Lower bounds from smaller clusters, for charges (−2, −1, +2, +1) of masses (10, 3, 1.5, 1)

Four point charges move in continuous three-dimensional space, with H = Σ pᵢ²/2mᵢ + Σᵢ<ⱼ qᵢqⱼ/rᵢⱼ and ħ = 1. Particles 1 to 4 have charges −2, −1, +2, +1 and masses 10, 3, 1.5, 1. E is the bottom of the spectrum, at zero total momentum. Labels such as 13 name groups of particles. Bound E by splitting H.

Bounds are rounded outwards (lower ones down, upper ones up). Gaps, and percentages of them, come from the printed numbers.

If H is split into pieces, E is at least the sum of their ground energies. An attraction −g/r with kinetic energy νk²/2, where the momentum k is conjugate to the separation, has the ground energy −g²/(2ν). An isolated pair has ν = 1/mᵢ + 1/mⱼ:
attracting pairs | g | ν | energy alone
13 | 4 | 23/30 | −10.43
14 | 2 | 1.1 | −20/11
23 | 2 | 1 | −2
24 | 1 | 4/3 | −0.375

Drop the repulsions (12, 34) and divide each particle's kinetic energy equally among its attractions. Rounded down, the pairs get ν₁₃ = 0.3833; ν₁₄ = 0.55; ν₂₃ = 0.5; ν₂₄ = 2/3, so E ≥ −½[16/0.3833 + 4/0.55 + 4/0.5 + 1/(2/3)] ≥ −29.258. Better, particle 1 gives all to 13; 2 gives all to 23; 3 gives 0.95 to 13 and 0.05 to 23; 4 gives 0.67 to 14 and 0.33 to 24. Then ν₁₃ = 11/15; ν₁₄ = 0.67; ν₂₃ = 11/30; ν₂₄ = 0.33, and E ≥ −½[16/(11/15) + 4/0.67 + 4/(11/30) + 1/0.33] ≥ −20.864.

At zero total momentum p₁ can be eliminated, and any combination Σcₙpₙ with cⱼ − cᵢ = 1 (and c₁ = 0) is conjugate to the separation of i and j. A semidefinite program picks
k₁₃ = 0.29p₂ + p₃ + 0.15p₄, ν₁₃ = 0.721
k₁₄ = 0.11p₂ + 0.03p₃ + p₄, ν₁₄ = 0.823
k₂₃ = −0.74p₂ + 0.26p₃ − 0.15p₄, ν₂₃ = 0.596
k₂₄ = −0.27p₂ − 0.02p₃ + 0.73p₄, ν₂₄ = 0.455
To three decimals, Σνk² is 0.43p₂² + 0.762p₃² + 1.095p₄² + 0.199p₂·p₃ + 0.197p₂·p₄ + 0.206p₃·p₄, and twice the kinetic energy is 0.433p₂² + 0.767p₃² + 1.1p₄² + 0.2p₂·p₃ + 0.2p₂·p₄ + 0.2p₃·p₄. Unrounded, the latter minus the former is positive semidefinite. So E ≥ −½[16/0.721 + 4/0.823 + 4/0.596 + 1/0.455] ≥ −17.981.

A triple can also keep part of a repulsion. Each takes a positive part of the kinetic form, which fixes its three ν (rounded here, with their shares of the isolated values; the rest of each is spent in triples that lack that pair). Its energy is at least inf (hφ)/φ for its Hamiltonian h and any φ > 0 (Barta). Here log φ is a polynomial of 255 terms in compactified distances, and Bernstein expansions verify the infimum. With optimized shares:
134: potential −1.72/r₁₃ − 2/r₁₄ + 1.98/r₃₄, with ν₁₃ = 0.3283 (43%), ν₁₄ = 0.4884 (44%), ν₃₄ = 0.4564 (27%). Its pair 13 alone would have −4.506, and the triple is above −4.5359.
234: potential −0.02/r₂₃ − 0.92/r₂₄ + 0.02/r₃₄, with ν₂₃ = 0.1393 (14%), ν₂₄ = 1.1675 (88%), ν₃₄ = 0.5227 (31%). Its pair 24 alone would have −0.3625, and the triple is above −0.3639.
123: potential −2.28/r₁₃ − 1.98/r₂₃ + 2/r₁₂, with ν₁₃ = 0.4383 (57%), ν₂₃ = 0.6185 (62%), ν₁₂ = 0.0602 (14%). Its pair 13 alone would have −5.930, and the triple is above −5.9522.
124: potential −0.08/r₂₄, with ν₁₄ = 0.0477 (4.3%), ν₂₄ = 0.1018 (7.6%), ν₁₂ = 0.0101 (2.3%). With one attraction only, the hydrogenic formula in the unrounded ν puts it above −0.0315.
So E ≥ −4.5359 − 0.3639 − 5.9522 − 0.0315 ≥ −10.884.

From above, the separately calculated fragments 13 + 24 give E ≤ −10.809, which 200 correlated Gaussians don't improve. Relative to that energy:
pieces | E ≥ | gap | seconds
pairs, equal shares | −29.258 | 171% | –
pairs, tuned shares | −20.864 | 93% | –
pairs, mixed momenta | −17.981 | 66% | 0.03
triples | −10.884 | 0.69% | 55
Thus −10.884 ≤ E ≤ −10.809, from the row for triples. Triples close 99% of the gap that pairs leave.

The rest is uncertified. The triples' own trial energies add up to −10.829, so up to about 73% of their gap comes from bounding them, and the rest from the splitting. With the repulsions dropped, the best triples would give about −17.5. The last column is the loss, relative to |E|, of the best splitting without that triple and its copies.
triple | loss without it
134 | 16%
234 | under 0.5%
123 | 32%
124 | under 0.5%